A static Holstein distortion of the spinless t–V model on a branched chain with five sites per cell at n = 2/5

Spinless fermions move on an infinite one-dimensional lattice with sites A, B, C, D and E in each cell. Each cell's bonds, with the far end's cell offset in brackets, are of four types:
  α: A–D
  β: B–C, C–E
  γ: C–D
  δ: B–E(1)
Coordination numbers are 1 for A, 2 for B, D and E, and 3 for C.

  H = Σ_bonds [−t T_ij + V n_i n_j],

with T_ij = c†_i c_j + h.c. and n_i = c†_i c_i. Here t = 1 and V = −0.5. There are n = 2/5 fermions per site, or 2 per cell, and e is the ground-state energy per site. A static distortion adds u n_i to H on B, and subtracts it on E, at an elastic cost Ku² per site, with |u| ≤ 4. For which K does the minimum of Φ = e(u) + Ku² provably lie at u ≠ 0, and where?

Bounds on e, Φ and |u| are rounded outwards (lower ones down, upper ones up), and the limits on K down. Gaps come from the printed numbers.

Lower bounds come from Anderson's argument. In a symmetry-averaged state equivalent terms have equal means, so one cell of H − μ Σ n_i has the same mean as any cluster operator h with the same total coefficient for each type of term. That mean is at least the lowest level of h over all particle numbers. The equivalent sites are B ~ E. At u ≠ 0 only the symmetries that keep the distortion count, so some types split. The coefficients are optimized on the sites A0 B0 C0 D0 E0 E1, and then on B0 C0 A1 B1 C1 D1 E1 A2 B2 C2 D2 E2 E3, in 2 s a point. Sites are named by position, so B1 is site B of cell 1. Upper bounds are from matrix-product states of bond dimension up to 56. The gap between the two is given relative to the energy 0.5553 that the undistorted trial state gains over uncorrelated sites, filled at random. At u = 0 these have energy −0.0800.

At u = 0, with sites numbered from 1 as listed, the coefficients on six sites, at μ = −1.06, round to
  h = −T_14 − 1.23 T_23 − 0.77 T_35 − T_34 − T_26 − 0.5 n_1 n_4 − 0.57 n_2 n_3 − 0.43 n_3 n_5 − 0.5 n_3 n_4 − 0.5 n_2 n_6 + 1.06 n_1 + 1.19 n_2 + 0.25 n_5 + 0.68 n_6 + 1.06 n_3 + 1.06 n_4.
With 0, 1, 2, … fermions the lowest levels are about 0.00, −1.00, −1.142, −1.144, −0.49, 0.87, 2.80. The proved minimum gives e ≥ [−1.1441 − 1.06 × 2]/5 ≥ −0.6529. A separate certificate, not shown, has less rounded coefficients, and its own minimum over all particle numbers gives −0.6526.

At u = 2, the coefficients on six sites, at μ = −1.37, round to
  h = −T_14 − T_23 − T_34 − T_35 − T_26 − 0.5 n_1 n_4 − 0.5 n_2 n_3 − 0.5 n_3 n_4 − 0.5 n_3 n_5 − 0.5 n_2 n_6 + 3.37 n_2 − 0.67 n_5 + 0.04 n_6 + 1.37 n_1 + 1.37 n_3 + 1.37 n_4.
The levels are about 0.00, −1.21, −1.507, −1.510, −0.60, 1.30, 4.35. The proved minimum gives e ≥ [−1.5102 − 1.37 × 2]/5 ≥ −0.8501.

The table's other lower bounds, including all those on 13 sites, come from separate certificates that are not shown. Unless stated otherwise, what follows uses the better lower bound in each row.
u | lower bound, 6 sites | lower bound, 13 sites | upper bound | gap
0 | −0.6526 | −0.6382 | −0.6353 | 0.52%
0.25 | −0.6604 | −0.6421 | – | –
0.5 | −0.6722 | −0.6538 | −0.6517 | 0.38%
1 | −0.7156 | −0.6969 | −0.6954 | 0.27%
1.5 | −0.7770 | −0.7588 | −0.7576 | 0.22%
2 | −0.8501 | −0.8326 | −0.8317 | 0.16%
2.5 | −0.9305 | −0.9140 | −0.9132 | 0.14%
3 | −1.0158 | −1.0001 | −0.9996 | 0.090%
4 | −1.1952 | −1.1813 | – | –

The lattice distorts if some trial state has Φ below the lower bound at u = 0:
  u = 0.5: (−0.6382 + 0.6517)/0.5² proves it for K < 0.054
  u = 1: (−0.6382 + 0.6954)/1² proves it for K < 0.057
  u = 1.5: (−0.6382 + 0.7576)/1.5² proves it for K < 0.053
  u = 2: (−0.6382 + 0.8317)/2² proves it for K < 0.048
  u = 2.5: (−0.6382 + 0.9132)/2.5² proves it for K < 0.044
  u = 3: (−0.6382 + 0.9996)/3² proves it for K < 0.040
So u ≠ 0 for every K < 0.057. The bound from six sites would reach K < 0.046. If the trial energy at u = 0 were exact, the limit would be 0.065.

A symmetry reverses u, and e is concave in u since H is linear in it. So between grid points e lies above the chords of the lower bounds. At K = 0.046 the best trial state has Φ ≤ −0.7576 + 0.046 × 1.5² ≤ −0.6541.
range of u | slope of the chord | Φ is at least | verdict
0 to 0.25 | −0.0156 | −0.6396 | excluded
0.25 to 0.5 | −0.0468 | −0.6423 | excluded
0.5 to 1 | −0.0862 | −0.6511 | excluded
1 to 1.5 | −0.1238 | −0.6564 | possible
1.5 to 2 | −0.1476 | −0.6559 | possible
2 to 2.5 | −0.1628 | −0.6486 | excluded
2.5 to 3 | −0.1722 | −0.6265 | excluded
3 to 4 | −0.1812 | −0.5861 | excluded
Solving for the crossings, and rounding outwards, leaves 1.12 ≤ |u| ≤ 1.8.

At K = 0.031, u = 3 gives Φ ≤ −0.7206, which leaves 2.52 ≤ |u| ≤ 3.08. At K = 0.09, u = 0 gives Φ ≤ −0.6353, which leaves |u| ≤ 0.38. At K = 0.3, u = 0 gives Φ ≤ −0.6353, which leaves |u| ≤ 0.13.